Order of two Bloch levels at Γ in an orthorhombic lattice with space group Pbca

A particle in the infinite continuum has H = −∇² + V, with

V = −2 C₁ − C₂ − 1.5 C₃
C₁ = cos x cos y cos z
C₂ = sin 2x sin y
C₃ = sin 2x cos y sin z

The coordinates are the phases bᵢ·r of the cell's reciprocal basis, so ∇² = ∂x² + 0.75∂y² + 1.25∂z², with energies in units of ħ²b₁²/2m. Reciprocal vectors G = (h, j, l) have integer entries, and |G|² = h² + 0.75j² + 1.25l².

At Bloch vector k = (0, 0, 0), sector A is odd under (x, y, z) → (−x + π, y + π, z), (−x, −y, −z) and (−x, y + π, −z + π). Sector B is even under (x + π, y, −z + π), and odd under (−x + π, y + π, z) and (x, −y + π, z + π). Bound their lowest levels, E_A and E_B, and Δ = E_B − E_A.

Bounds are rounded outwards (lower ones down, upper ones up). Percentages and bounds on Δ come from the printed numbers.

Term by term V ≥ −(2×1 + 1×1 + 1.5×1) = −4.5, and subdividing the cell proves V ≥ v = −2.36.

Sector A has symmetrized waves of kinetic energy 0.75, 2, 3, …, of which ten are needed.

function | kinetic energy t | mean square
f₁ = sin y | 0.75 | 1/2
f₂ = cos y sin z | 2 | 1/4
f₃ = sin x cos y cos z | 3 | 1/8
f₄ = sin 2x | 4 | 1/2
f₅ = cos x sin 2y cos z | 5.25 | 1/8
f₆ = sin 2x cos 2y | 7 | 1/4
f₇ = sin 2x sin 2y sin z | 8.25 | 1/8
f₈ = sin 3x cos y cos z | 11 | 1/8
f₉ = cos 4x sin y | 16.75 | 1/4
f₁₀ = cos 4x cos y sin z | 18 | 1/8

C₁f₁ = (1/2) f₅
C₂f₁ = (1/2) f₄ − (1/2) f₆
C₃f₁ = (1/2) f₇
Vf₁ = −0.5 f₄ − f₅ + 0.5 f₆ − 0.75 f₇
C₁f₄ = (1/2) f₃ + (1/2) f₈
C₂f₄ = (1/2) f₁ − (1/2) f₉
C₃f₄ = (1/2) f₂ − (1/2) f₁₀
Vf₄ = −0.5 f₁ − 0.75 f₂ − f₃ − f₈ + 0.5 f₉ + 0.75 f₁₀

So f₁ has energy θ = 0.75, and squared couplings (after normalization) w₄ = 0.5² = 0.25, w₅ = 1²/4 = 0.25, w₆ = 0.5²/2 = 0.125 and w₇ = 0.75²/4 = 0.140625. Orthogonal to f₁ and f₄, H ≥ t + v ≥ 2 − 2.36 = −0.36. So E = −0.44 is a lower bound if the Schur complement of H − E on f₁ and f₄ is nonnegative. Each other function lowers that by at most the product of its couplings over t + v − E, which leaves 1/2 × [[a, b], [b, c]], with
a = 1.19 − 0.25/3.33 − 0.125/5.08 − 0.140625/6.33 ≥ 1.068
c = 4.44 − 0.28125/0.08 − 0.25/1.08 − 0.25/9.08 − 0.125/14.83 − 0.140625/16.08 ≥ 0.648
b = −0.5
As a > 0 and ac ≥ b², E_A ≥ −0.44. From above, f₁ + u f₄ has energy (0.75 − u + 4 u²)/(1 + u²), and u = 0.15 gives E_A ≤ 0.68.

Sector B starts at t = 0.75, 2, 2.25, …, of which 13 are needed.

function | t | mean square
g₁ = cos y | 0.75 | 1/2
g₂ = cos x cos z | 2.25 | 1/4
g₃ = sin x sin y cos z | 3 | 1/8
g₄ = cos 2x cos y | 4.75 | 1/4
g₅ = sin 2x sin z | 5.25 | 1/4
g₆ = cos x cos 2y cos z | 5.25 | 1/8
g₇ = cos y cos 2z | 5.75 | 1/4
g₈ = sin x cos y sin 2z | 6.75 | 1/8
g₉ = sin 2x sin 2y | 7 | 1/4
g₁₀ = sin 2x cos 2y sin z | 8.25 | 1/8
g₁₁ = cos 2x cos y cos 2z | 9.75 | 1/8
g₁₂ = sin 3x sin y cos z | 11 | 1/8
g₁₃ = sin 3x cos y sin 2z | 14.75 | 1/8

C₁g₁ = (1/2) g₂ + (1/2) g₆
C₂g₁ = (1/2) g₉
C₃g₁ = (1/2) g₅ + (1/2) g₁₀
Vg₁ = −g₂ − 0.75 g₅ − g₆ − 0.5 g₉ − 0.75 g₁₀
C₁g₂ = (1/4) g₁ + (1/4) g₄ + (1/4) g₇ + (1/4) g₁₁
C₂g₂ = (1/2) g₃ + (1/2) g₁₂
C₃g₂ = (1/4) g₈ + (1/4) g₁₃
Vg₂ = −0.5 g₁ − 0.5 g₃ − 0.5 g₄ − 0.5 g₇ − 0.375 g₈ − 0.5 g₁₁ − 0.5 g₁₂ − 0.375 g₁₃

Here θ = 0.75, and w₂ = 1²/2 = 0.5, w₅ = 0.75²/2 = 0.28125, w₆ = 1²/4 = 0.25, w₉ = 0.5²/2 = 0.125 and w₁₀ = 0.75²/4 = 0.140625. Keeping g₁ and g₂, with E = −0.37 below 2 − 2.36:
a = 1.12 − 0.53125/3.26 − 0.125/5.01 − 0.140625/6.26 ≥ 0.909
c = 1.31 − 0.0625/1.01 − 0.125/2.76 − 0.125/3.76 − (9/256)/4.76 − 0.0625/7.76 − 0.0625/9.01 − (9/256)/12.76 ≥ 1.144
b = −0.5
As a > 0 and ac ≥ b², E_B ≥ −0.37. From above, g₁ + u g₂ has energy (0.75 − u + 1.125 u²)/(1 + 0.5 u²), and u = 0.56 gives E_B ≤ 0.47.

So far −1.05 ≤ Δ ≤ 0.91, which leaves the order open. Now let P project on a sector's n functions of least kinetic energy, listed above or not. Ritz's upper bound ignores the rest. Schur's lower bound keeps the couplings to them, but lowers V to −2.36 among them. Aronszajn's lowers W = V + 2.36 ≥ 0 to WP(PWP)⁻¹PW, and also bounds the second level, which Temple's inequality needs.

sector | n | Ritz (upper) | Schur | Aronszajn | Temple | (upper − best lower)/splitting | time
A | 1 | 0.75 | −0.37 | −0.37 | no bound | 423% | 3 ms
A | 3 | 0.75 | 0.34 | 0.42 | −0.43 | 125% | 4 ms
A | 7 | 0.613 | 0.556 | 0.558 | 0.341 | 21% | 5 ms
A | 17 | 0.5763 | 0.5735 | 0.5736 | 0.5507 | 1.0% | 6 ms
A | 38 | 0.57435 | 0.57398 | 0.57399 | 0.56917 | 0.14% | 8 ms
A | 84 | 0.5740318 | 0.5740288 | 0.5740289 | 0.5739586 | 0.0011% | 20 ms
B | 1 | 0.75 | −0.57 | −0.38 | no bound | 427% | 5 ms
B | 3 | 0.47 | 0.17 | 0.22 | −3.86 | 94% | 4 ms
B | 7 | 0.359 | 0.285 | 0.291 | 0.113 | 26% | 4 ms
B | 16 | 0.3162 | 0.3074 | 0.3078 | 0.2632 | 3.2% | 6 ms
B | 36 | 0.30968 | 0.30917 | 0.30918 | 0.30438 | 0.19% | 8 ms
B | 81 | 0.3092371 | 0.3092326 | 0.3092327 | 0.3091509 | 0.0017% | 22 ms

Hence −0.2647991 ≤ Δ ≤ −0.2647918, and B is lower. Among all the levels at this k (uncertified), E_A is band 5 and E_B is band 2.

First-order perturbation theory gives Δ = 0, missing the splitting. Second order gives 0.75 − 0.25/3.25 − 0.25/4.5 − 0.125/6.25 − 0.140625/7.5 ≈ 0.5788 for A, which is provably too high, by about 1.8% of |Δ|. For B it gives 0.75 − 0.5/1.5 − 0.53125/4.5 − 0.125/6.25 − 0.140625/7.5 ≈ 0.2599, which is provably too low, by about 19% of |Δ|.

Against E_A ≈ 0.5740, at n = 7 the Ritz value, 0.6121, is 0.0381 too high and the Schur bound, 0.5563, is 0.0177 too low. The omitted part of the state has mean kinetic energy 7.8 and mean potential −0.2 (uncertified), where the bound assumes −2.36. Giving every omitted function the least of their kinetic energies, 6, makes the Schur bound 0.5226, which multiplies its error by 2.9. Using the floor −4.5 instead makes the Schur bound 0.5098, which multiplies its error by 3.6.